Can H₄³⁺ as a piece of the body-centred cubic lattice hold together at any size?

Nuclei 1–4, each of charge 1, are fixed at (0,0,0), (0,0,2), (1,1,1) and (2,2,2), in units of a/√3. An electron in ℝ³, at distances r₁, …, r₄ from them, has H = −½Δ − 1/r₁ − 1/r₂ − 1/r₃ − 1/r₄ in atomic units. Does its ground energy E(a), plus the nuclear repulsion, ever fall below hydrogen's −0.5? If the charges are multiplied by t, below which t* does some size fall under the scaled atom's −0.5t²?

Bounds are rounded outwards (lower ones down, upper ones up), with coefficients of −1/a² rounded up and sizes after "up to" rounded down. The gap comes from the printed bounds.

The point group is Cs, and no two sites are equivalent. The repulsion is u/a with u = 3/1 + 1/1.15 + 1/1.63 + 1/2, which with exact distances is between 4.97 and 4.98. So H₄³⁺ can be bound only where B = a(−0.5 − E) exceeds u.

Large a. For any vector field F, ‖∇ψ + Fψ‖² ≥ 0 shows that E is above the least value of W = potential + ½div F − ½F². Take F radial, of size Z(1 − r²/(0.5a)²), within 0.5a of each nucleus Z, and zero elsewhere. There the other charges Z′, at distances xa, attract by at most Φ/a + Gr/a², with Φ = Σ Z′/x and G = Σ Z′/(x(x − 0.5)). So W ≥ −Z²/2 − Φ/a − Gr/a² + (Z²r²/2 − 2Zr)/(0.5a)². Minimizing over r leaves −Z²/2 − Φ/a − (2 + 0.25G/Z)²/(0.5a²). Outside, W is harmonic, and it jumps up on leaving a sphere, so it is no lower. With exact distances and Φ and G rounded up, E is above the least of these:
site 1: Φ = 1/1 + 1/1.15 + 1/2 ≈ 2.37 and G = 1/(1×0.5) + 1/(1.15×0.655) + 1/(2×1.5) ≈ 3.66, giving −0.5 − 2.37/a − 17/a²;
site 2: Φ = 1/1 + 1/1.15 + 1/1.63 ≈ 2.48 and G = 1/(1×0.5) + 1/(1.15×0.655) + 1/(1.63×1.13) ≈ 3.87, giving −0.5 − 2.48/a − 17.7/a²;
site 3: Φ = 3/1 ≈ 3 and G = 3/(1×0.5) ≈ 6, giving −0.5 − 3/a − 24.5/a²;
site 4: Φ = 1/1 + 1/1.63 + 1/2 ≈ 2.12 and G = 1/(1×0.5) + 1/(1.63×1.13) + 1/(2×1.5) ≈ 2.88, giving −0.5 − 2.12/a − 14.8/a².

Small a. E rises with a (Lieb–Simon) from the united atom's −8, so B ≤ u up to a = 4.97/7.5 ≥ 0.66. Birman–Schwinger floors carry that on. They keep 10 shells of Sturmians a site, and overstate the attraction by giving all later shells the next one's strength, 1/11:
E(0.66) ≥ −4.09 covers a ≤ 4.97/3.59, so up to 1.3.
E(1.3) ≥ −2.75 covers a ≤ 4.97/2.25, so up to 2.2.
E(2.2) ≥ −1.93 covers a ≤ 4.97/1.43, so up to 3.4.
E(3.4) ≥ −1.43 covers a ≤ 4.97/0.93, so up to 5.3.
E(5.3) ≥ −1.09 covers a ≤ 4.97/0.59, so up to 8.4.
E(8.4) ≥ −0.896 covers a ≤ 4.97/0.396, so up to 12.
E(12) ≥ −0.827 covers a ≤ 4.97/0.327, so up to 15.
From 15 on, the large-a formula gives B ≤ 4.7 ≤ 4.97. So no size of this H₄³⁺ is bound. With 1, 2, 3, 4, 6 and 8 shells the steps only get to 1.7, 3.2, 4.7, 6.2, 9.3 and 12. It takes 7 steps with 10 shells (5.3 s).

Charges times t, at size a/t, have t² times the energy and t³ times the repulsion, so t* = sup B/u. (Below it the cluster beats one atom and bare nuclei, though it may still break up in other ways.) The floors below use 10 shells, or where starred Neumann bracketing with a sphere around each nucleus. Between rows E rises, and a²E lies above its chord, being a minimum of functions linear in a. That gives a ceiling on B throughout the stretch from the row before. The last column, from Gaussians, is uncertified.
a | E ≥ | B ≤ | B ≤, throughout | B ≈
0.5 | −4.681 | 2.10 | 2.35 | 2.09
1 | −3.230 | 2.73 | 2.73 | 2.73
1.5 | −2.501 | 3.01 | 3.01 | 3.00
2 | −2.061 | 3.13 | 3.13 | 3.12
2.5 | −1.767 | 3.17 | 3.17 | 3.16
3 | −1.557 | 3.18 | 3.19 | 3.16
4 | −1.284 | 3.14 | 3.20 | 3.11
5 | −1.123 | 3.12 | 3.16 | 3.05
6 | −1.022 | 3.14 | 3.15 | 3.02
8 | −0.9100 | 3.28 | 3.31 | 3.01
10 | −0.8547 | 3.55 | 3.55 | 3.00
12 | −0.8270 | 3.93 | 3.93 | 3.00
15 | −0.8028* | 4.55 | 4.55 | 3.00
20 | −0.7071* | 4.15 | 4.57 | 3.00
Beyond 20, the large-a formula gives B ≤ 4.23. At a = 2.5 a Sturmian trial function has E ≤ −1.758, so B reaches 3.14. The ceiling 4.57 comes from 15 ≤ a ≤ 20, where B is really about 3.00, so most of the slack there is in the floors. So 3.14/4.98 ≤ t* ≤ 4.57/4.97, or t* is in [0.630, 0.920], a gap of 46% of the lower end.